Ground-state energy of a 13:1 mixture of point ions with Z = 1 and 2 in 3 dimensions

Classical point ions of the species P and Q, with charges Z = 1 and 2, fill space in the proportions 13:1. The pair energy is Z_i Z_j/r. A rigid background of charge density −1 neutralizes them, so a formula unit takes the volume 15. Bound E₀, the infimum of the energy per formula unit P₁₃Q over all periodic arrangements, with any cell.

Bounds are rounded outwards (lower ones down, upper ones up). Gaps and other differences come from the printed bounds.

Spread each charge over a ball of radius a. That can only lower the repulsions, and the smeared system's field energy is nonnegative. Undoing the self-energy and the change in the background's attraction leaves −3Z²/(5a) − 2πZa²/5 per particle (Onsager, Lieb and Narnhofer). With one radius for all, the best volume is ΣZ²/ΣZ = 17/15, so a = 0.6468 and E₀ ≥ −23.656 (bounds use the unrounded a). It's better to let each cover just the background that it neutralizes, which gives −0.9Z²/a:
species | a | bound per particle | number
P | 0.62035 | −1.450793 | 13
Q | 0.78159 | −4.605980 | 1
The sum is E₀ ≥ −23.4663.

Neutral crystals can coexist as thick slabs, and their energies add. The table gives Ewald energies per particle. It has the pure crystals and the best compounds tried (overall or for this composition), whose free parameters are tuned within a range.
formula | structure type | if unmixed | change | value, at most
P | bcc | – | – | −1.444230
Q | bcc | – | – | −4.585146
PQ | CsCl | −3.014688 | −0.00043 | −3.015121
PQ₂ | MoSi₂ (c/a = 3.38) | −3.538174 | −0.00038 | −3.538551
P₂Q | MgCu₂ | −2.491202 | −0.0052 | −2.496429
P₂Q | MoSi₂ (c/a = 2.98) | −2.491202 | 0.0017 | −2.489548
P₁₃Q | NaZn₁₃ | −1.668581 | 0.013 | −1.655781
The lowest combination with the right composition is 11 P + P₂Q, with E ≤ −23.3758. Here P₂Q is Fd-3m (origin choice 1) with a = 3.175, Q at (0, 0, 0), P at (5/8, 5/8, 5/8). This state is 0.0905 above the better smearing bound. Overlaps account (from unrounded values) for 26.9% (P–P), 0.8% (P–Q) and 3.7% (Q–Q), and field energy for the rest.

More generally, replace each pair energy by a smooth h_ij(r) that is no larger. If the matrix of Fourier transforms ĥ_ij(k) is positive semidefinite, the sum of h over all pairs and self-pairs is a sum of squares over k, so keeping k = 0 alone gives E₀ ≥ [Σ n_i n_j ∫(h_ij − v_ij)/15 − Σ n_i h_ii(0)]/2, where n = 13, 1 and v_ij is the true pair energy. A semidefinite program takes h_ij as a Gaussian-smoothed pair energy plus a polynomial in r² times a Gaussian, and interval arithmetic verifies it. Its dual is the relaxed optimum, a set of neighbour shells (uncertified, and counted only above 0.02 neighbours) that no crystal need have. The uniform balls aren't among these functions, which is why a low degree can do worse. The table has the nearest shell of each kind of pair. Gaps are relative to the size of the upper bound.
method | P around P | Q around P | Q around Q | lower bound | gap | seconds (per Gaussian width)
one radius | – | – | – | −23.656 | 1.2% | –
own radii | – | – | – | −23.4663 | 0.39% | –
degree 3 | 13.8 at 1.16 | 1.51 at 1.40 | – | −23.509 | 0.57% | 0.5
degree 7 | 11.9 at 1.14 | 1.29 at 1.31 | 1.61 at 1.47 | −23.4317 | 0.24% | 0.7
degree 15 | 11.7 at 1.14 | 1.37 at 1.30 | 6.43 at 2.25 | −23.4247 | 0.21% | 1.4
degree 25 | 11.7 at 1.14 | 1.36 at 1.30 | 7.01 at 2.23 | −23.4245 | 0.21% | 2.0
So −23.4245 ≤ E₀ ≤ −23.3758. For comparison, P has 8 P around P at 1.09; P₂Q has 6 P around P at 1.12, 6 Q around P at 1.32 and 4 Q around Q at 1.37.

Do the species mix? For one species with Z = 1 at density 1, the same method proves an energy ε of at least −1.44811 per particle. By scaling, a fully separated state, whatever its crystals, has E ≥ Σ n Z^(5/3) ε ≥ −23.4229, and the pure crystals above give E ≤ −23.3601. No trial state here is below −23.4229, so the bounds only show that mixing saves at most 0.0644 per formula unit.